The best order of 7 unequal screened charges in a linear harmonic trap

7 classical particles move on the x axis: 4 of kind A (charge q = 1, trap energy 0.5x² + 0.1x), 2 of kind B (charge q = 3, trap energy 1.5x² + 0.3x) and 1 of kind C (charge q = 4, trap energy 2x² − 0.8x). A pair at distance r adds qq′ exp(−r)/r. Find the order in the ground state, and enclose its energy E₀.

Bounds, including the cost of other orders, are rounded outwards (lower ones down, upper ones up), and the closest rival's energy down and its slack up. Percentages come from the printed bounds.

In a fixed order each pair energy is convex in x′ − x, so it lies above its tangent at trial positions, a constant force qq′ e⁻ʳ(1 + r)/r². The particles then decouple. With G the net force on one from the others and the linear term, minimizing kx²/2 − Gx, where k = q, gives E ≥ E_trial − Σ (kx − G)²/(2k) for that whole order. Take AAABBCA at −2.81, −2.14, −1.57, −0.79, 0.22, 1.38, 2.48. For each later particle, a row gives the distance, the pair energy and the force on that particle.
A₁ | 0.67, 0.7637, 1.9037 | 1.24, 0.2334, 0.4216 | 2.02, 0.197, 0.2945 | 3.03, 0.0478, 0.0636 | 4.19, 0.0145, 0.0179 | 5.29, 0.001, 0.0011
A₂ | 0.57, 0.9921, 2.7328 | 1.35, 0.5761, 1.0028 | 2.36, 0.12, 0.1709 | 3.52, 0.0336, 0.0432 | 4.62, 0.0021, 0.0026
A₃ | 0.78, 1.7631, 4.0235 | 1.79, 0.2798, 0.4361 | 2.95, 0.071, 0.095 | 4.05, 0.0043, 0.0054
B₄ | 1.01, 3.2455, 6.4589 | 2.17, 0.6314, 0.9224 | 3.27, 0.0349, 0.0455
B₅ | 1.16, 3.243, 6.0386 | 2.26, 0.1385, 0.1998
C₆ | 1.1, 1.2104, 2.3108
particle | G | kx | slack
A₁ | −2.8024 | −2.81 | 2.89×10⁻⁵
A₂ | −2.1486 | −2.14 | 3.70×10⁻⁵
A₃ | −1.5056 | −1.57 | 0.00207
B₄ | −2.406 | −2.37 | 0.000216
B₅ | 0.5911 | 0.66 | 0.000791
C₆ | 5.6063 | 5.52 | 0.000931
A₇ | 2.4652 | 2.48 | 0.000110
The rows' pair energies sum to 1.2574 + 1.7239 + 2.1182 + 3.9118 + 3.3815 + 1.2104, and the trap adds 13.6841. The minimum for AAABBCA is therefore in [27.2831, 27.2874].

trial for AAABBCA | lower | upper | gap/E₀
equal spacing 0.9 from −3.2, matched to the equilibrium | 11 | 30 | 70%
equilibrium rounded to 0.1 | 25.5 | 27.4 | 7.0%
equilibrium rounded to 0.01 | 27.2831 | 27.2874 | 0.016%
equilibrium rounded to 0.001 | 27.286996 | 27.287082 | 0.00032%

The closest rival, AABBCAA, taken at −2.719, −2.029, −1.174, −0.144, 0.991, 1.925, 2.612, has the unbalanced forces −0.004, 0.007, −0.017, 0.015, 0.004, −0.0003, −0.004, so it can't go below its energy less its slack, 27.3078 − 0.0002 = 27.3076. Certifying all 105 orders at their equilibria, in interval arithmetic, took 0.2 s. The table has the lowest 14 and the highest two.
rank | order | spacings | E, at least
1 | AAABBCA | 0.67, 0.57, 0.78, 1.01, 1.16, 1.10 | 27.287077
2 | AABBCAA | 0.69, 0.85, 1.03, 1.13, 0.93, 0.69 | 27.3078
3 | AABBACA | 0.69, 0.85, 1.02, 0.74, 0.86, 1.09 | 27.393
4 | AABABCA | 0.69, 0.84, 0.74, 0.73, 1.16, 1.10 | 27.473
5 | ABABCAA | 1.00, 0.77, 0.74, 1.13, 0.93, 0.69 | 27.690
6 | ABBACAA | 1.01, 1.06, 0.74, 0.84, 0.93, 0.68 | 27.717
7 | AAABBAC | 0.67, 0.57, 0.77, 1.00, 0.76, 0.90 | 27.747
8 | ABABACA | 1.00, 0.76, 0.73, 0.74, 0.86, 1.09 | 27.789
9 | AAAABBC | 0.66, 0.55, 0.51, 0.73, 1.00, 1.21 | 27.899
10 | ABBCAAA | 1.01, 1.07, 1.12, 0.85, 0.57, 0.66 | 27.904
11 | AAABABC | 0.67, 0.57, 0.77, 0.72, 0.73, 1.20 | 27.934
12 | AABABAC | 0.68, 0.84, 0.73, 0.72, 0.75, 0.90 | 27.947
13 | ABBAACA | 1.00, 1.05, 0.71, 0.49, 0.83, 1.08 | 27.948
14 | ABAABCA | 0.99, 0.75, 0.49, 0.71, 1.15, 1.09 | 27.969
104 | CBAAAAB | 1.11, 0.67, 0.45, 0.45, 0.47, 0.76 | 33.98
105 | CAAAABB | 0.79, 0.46, 0.44, 0.44, 0.68, 1.08 | 34.20
The first equilibrium's energy is at most 27.287078. So 27.287077 ≤ E₀ ≤ 27.287078, and the ground state is AAABBCA. Any other order costs at least 0.020 more, about 0.073% of E₀.